The low levels of He₂H₃⁶⁺ as a trigonal bipyramid

Nuclei 1–3 (charge 1) are at height z = 0, 1.5 from the z axis, at azimuths 0°, 120° and 240°; nucleus 4 (charge 2) is at (0,0,2); nucleus 5 (charge 2) is at (0,0,−2). They are held fixed. An electron in ℝ³, at distances r₁, …, r₅ from them, has H = −½Δ − 1/r₁ − 1/r₂ − 1/r₃ − 2/r₄ − 2/r₅ in atomic units. Which levels lie below −1.805, and in what order?

Bounds are rounded outwards (lower ones down, upper ones up). Gaps come from the printed bounds.

The point group D₃h makes the sites within {1–3} and {4,5} equivalent. Its 6 symmetry sectors are named here by a function that belongs to each, about the centroid, (s) being the invariant one and φ the azimuth; (x,y) and (xz) are 2-fold. The second level of (s) is called 2(s). One s orbital on each of the 5 sites spans 2×(s), (x,y) and (z), and the 15 p orbitals span 2×(s), 3×(x,y), 2×(z), 2×(xz) and (sin 3φ).

The table gives the distances Rᵢⱼ and, from their unrounded values, the potential of the other charges Zⱼ and ⟨H⟩ (rounded up) in each nucleus's own 1s orbital.
site | to 1 | to 2 | to 3 | to 4 | to 5 | Σ Zⱼ/Rᵢⱼ | 1s energy
1 | 0 | 2.60 | 2.60 | 2.5 | 2.5 | 2.37 | −2.81
4 | 2.5 | 2.5 | 2.5 | 0 | 4 | 1.70 | −3.69

By Birman–Schwinger, the levels below −(1.9)²/2 are as many as the eigenvalues above 1.9 of Σ ZᵢPᵢₙ/n, where Zᵢ is site i's charge and Pᵢₙ projects on its shell n of Sturmians (hydrogen orbitals with exponent 1.9) in the inner product of −½Δ + 1.805. Past shell N, replacing 1/n by 0 can only lower that count, and by 1/(N+1) only raise it. The larger count is finite once 7/(N+1) < 1.9, from N = 3 on. Interval arithmetic gives these numbers of levels in each sector, and of states in all:
N | (s) | (x,y) | (z) | (xz) | others | states | time
2 | ≥1 | ≥0 | ≥1 | ≥0 | ≥0 | ≥2 | 6 ms
3 | 2–8 | 0–6 | 1–6 | 0–4 | 0–1 | 3–35 | 20 ms
4 | 2–4 | 1–3 | 1–3 | 0–1 | 0 | 5–15 | 20 ms
6 | 3 | 2 | 1–2 | 1 | 0 | 10–11 | 30 ms
8 | 3 | 2 | 2 | 1 | 0 | 11 | 60 ms
So exactly 11 states, not counting spin, lie below −1.805.

Moving the exponent from 1.9 until a count changes encloses each level E.
level | N=4 (70 ms) | N=8 (0.2 s) | N=15 (2.8 s) | functions | last gap/(−E)
1(s) | [−4.57, −3.22] | [−3.89, −3.65] | [−3.802, −3.756] | 642 | 1%
2(s) | [−3.23, −2.26] | [−3.06, −2.91] | [−3.010, −2.984] | 642 | 0.9%
3(s) | [−2.13, −1.50] | [−1.949, −1.927] | [−1.9417, −1.9390] | 642 | 0.1%
1(x,y) | [−2.78, −2.25] | [−2.662, −2.635] | [−2.6529, −2.6487] | 1090 | 0.2%
2(x,y) | [−2.12, −1.33] | [−1.883, −1.859] | [−1.8746, −1.8713] | 1090 | 0.2%
1(z) | [−4.56, −2.84] | [−3.85, −3.54] | [−3.740, −3.684] | 578 | 2%
2(z) | [−2.41, −1.08] | [−2.04, −1.85] | [−1.967, −1.937] | 578 | 2%
1(xz) | [−2.20, −1.37] | [−2.015, −1.987] | [−2.0077, −2.0054] | 970 | 0.1%
Of 23 pairs of levels in different sectors, these columns order 12, 19 and 22. N = 15 proves 1(s) < 1(z) < 2(s) < 1(x,y) < 1(xz) < (2(z), 3(s), overlapping) < 2(x,y).

The counts are also what Lehmann's method needs. If (H−λ)(H+1.805) is negative on the span of m independent trial functions of a sector, the top m of its counted levels lie above λ. With Ritz's upper bounds, even-tempered s, p, d and f Gaussians of that symmetry give
1(s) in [−3.783479, −3.783443], 2(s) in [−2.999324, −2.999255] and 3(s) in [−1.9454, −1.9406] (141 functions, 5.2 s);
1(z) in [−3.717645, −3.717605] and 2(z) in [−1.9555, −1.9544] (98 functions, 3.7 s).
Taking the better of each pair of bounds, 1(s) < 1(z) < 2(s) < 1(x,y) < 1(xz) < 2(z) < 3(s) < 2(x,y).

The first excitation, to 1(z), costs between 0.0657 and 0.0659.

With all lengths times 0.5, N = 15 gives 1(s) in [−6.0823, −6.0755], 1(z) in [−5.127, −5.109], 2(s) in [−3.546, −3.525], 1(x,y) in [−3.8648, −3.8629], 1(xz) in [−2.53546, −2.53455], 2(z) in [−2.2604, −2.2530], 3(s) in [−2.7407, −2.7371] and 2(x,y) in [−2.32797, −2.32709]. So on the way 2(s) crosses 1(x,y), 1(xz) crosses 3(s), 2(z) crosses 3(s) and 2(z) crosses 2(x,y).